The Hartree–Fock weight in TlCl, from energy moments

TlCl has a bond of 2.53 Å, with z pointing from Tl to Cl. Ĥ is the Coulomb Hamiltonian of 10 electrons (28 more are frozen) in 8 orbitals: 7σ² 8σ² 4π⁴ 9σ² of Hartree–Fock (RHF) in def2-TZVP (whose core potential replaces a further 60 electrons, not counted in the labels), and the span of their 3 most occupied MP2 natural virtuals. Its rounded integrals define a finite-basis problem, not the continuum one. Energies are in mEh, with totals counted from E(RHF) = −631.108 Eh. The Fock levels are 7σ −863, 8σ −513, 4π −402, 9σ −359, 10σ 380 and 5π 428. Percentages are uncertified weights of vectors in excitations i → a of the RHF determinant (only the largest are listed).

ψ is the lowest of 328 ¹A₁ states (in C₂v), with energy E₀. Bound w = |⟨Φ|ψ⟩|², for the RHF determinant Φ, from its Lanczos coefficients a_k (diagonal) and b_k, which encode its energy moments, and a sharp floor under the second level. Bounds are rounded outwards. Widths are taken from the printed bounds; other table entries, intermediate steps and diagnostics use unrounded values.

As exceptions, (V/D)², the share of the variance and the share of the slack come from the printed numbers.

The second ¹A₁ level (64% 9σ → 10σ), rounded down, is β = 446. A verified Cholesky factorization of Ĥ − β plus a rank-one term proves that only ψ lies below it (this step needs the whole matrix, and is not timed below). So w is Φ's whole weight below 446. These are the heaviest excitations in ψ, each with the norm V and mean energy D of its part of ĤΦ, and the first-order weight (V/D)² (all uncertified):
excitation | coupling V | energy D | (V/D)² | weight in ψ
4π² → 5π² | 131 | 1246 | 0.011 | 0.0082
4π 9σ → 10σ 5π | 114 | 1202 | 0.0090 | 0.0063
8σ 4π → 10σ 5π | 109 | 1329 | 0.0067 | 0.0047
9σ² → 10σ² | 65 | 1006 | 0.0042 | 0.0029
8σ² → 5π² | 62 | 1423 | 0.0019 | 0.0017

Their V² make up 83% of the variance, b₁² = 245.55². With a₁ = 0, Cantelli's inequality gives w ≥ 446²/(446² + 245.55²) ≈ 0.767. Next, a₂ = 1465.61, so the Ritz values are 732.805 ∓ √(732.805² + 245.55²) = −40.05 and 1505.66. As E₀ is below the first, averaging (Ĥ − 1505.66)² in Φ gives w ≤ (245.55² + 1505.66²)/1545.71² ≈ 0.975 (Gauss). For the other side, the pivots of the Lanczos matrix minus β start from d₁ = −446, with d₂ = 1465.61 − 446 + 245.55²/446 = 1154.8. Closing the chain with a* = β + b₂²/d₂ = 446 + 410.60²/1154.8 = 592.0 makes β an eigenvalue, with the levels −48.2, 446 and 1659.8 (Gauss–Radau) and the lowest eigenvector (1, −0.1964, 0.1259). No spectrum with these moments has less weight below β (Chebyshev–Markov–Stieltjes), so w ≥ 1/(1 + 0.1964² + 0.1259²) ≈ 0.948.

Repeating this for 6 steps (0.4 ms to find a_k and b_k), the lowest levels also enclose E₀ (Lehmann, Ritz). The last column uses the uncertified w = 0.97056:
k | a_k | b_k | d_k | a* | E₀ ≥ | E₀ ≤ | w ≥ | w ≤ | width/(1 − w)
1 | 0 | 246 | −446 | 311 | −135.2 | 0 | 0.767 | 1 | 7.9
2 | 1466 | 411 | 1155 | 592 | −48.3 | −40.0 | 0.948 | 0.975 | 0.92
3 | 2591 | 713 | 1999 | 700 | −42.42 | −41.77 | 0.9686 | 0.9713 | 0.092
4 | 2342 | 1180 | 1642 | 1294 | −42.09 | −41.93 | 0.97009 | 0.97080 | 0.024
5 | 2653 | 873 | 1359 | 1007 | −42.012 | −41.984 | 0.97045 | 0.97062 | 0.0058
6 | 2706 | 1328 | 1700 | 1484 | −41.9991 | −41.9918 | 0.970531 | 0.970582 | 0.0017

At k = 3, 73% of the slack is in the lower bound, whose spectrum puts 0.0042 at 446. The true second level has 5.5×10⁻⁷, and the heaviest excited levels have 0.0025 at 1213 (28% 8σ 9σ → 5π²), 0.0012 at 1351 (35% 8σ² → 10σ²) and 0.017 at 1392 (33% 8σ 4π → 10σ 5π), uncertified. Lowering β to 202 or 56 would leave w ≥ 0.9634 or 0.933. Knowing E₀ = −41.99 would give Eckart's w ≥ 446/487.99 ≈ 0.913, and Gordon's w ≤ 1/(1 + (41.99/245.55)²) ≈ 0.972, and then [0.9677, 0.9708] at k = 2, [0.97032, 0.97061] at k = 3 and [0.970502, 0.970573] at k = 4.

Varying Tl–Cl, with new orbitals each time:
Tl–Cl | b₁ | a₂ | b₂ | β | w ≥ (Cantelli) | w at k = 2 | w later | heaviest excitation
2.20 Å | 252 | 1525 | 421 | 440 | 0.752 | [0.948, 0.975] | [0.9690, 0.9719] at k = 3 | 0.83% 4π² → 5π²
2.53 Å | 246 | 1466 | 411 | 446 | 0.767 | [0.948, 0.975] | [0.9686, 0.9713] at k = 3 | 0.82% 4π² → 5π²
3.00 Å | 237 | 1435 | 392 | 387 | 0.727 | [0.945, 0.975] | [0.9684, 0.9720] at k = 3 | 0.82% 4π² → 5π²
3.40 Å | 258 | 1652 | 522 | 381 | 0.685 | [0.933, 0.978] | [0.9694, 0.9720] at k = 4 | 0.80% 4π² → 5π²
4.00 Å | 260 | 1756 | 546 | 400 | 0.703 | [0.939, 0.980] | [0.9719, 0.9744] at k = 4 | 0.77% 4π² → 5π²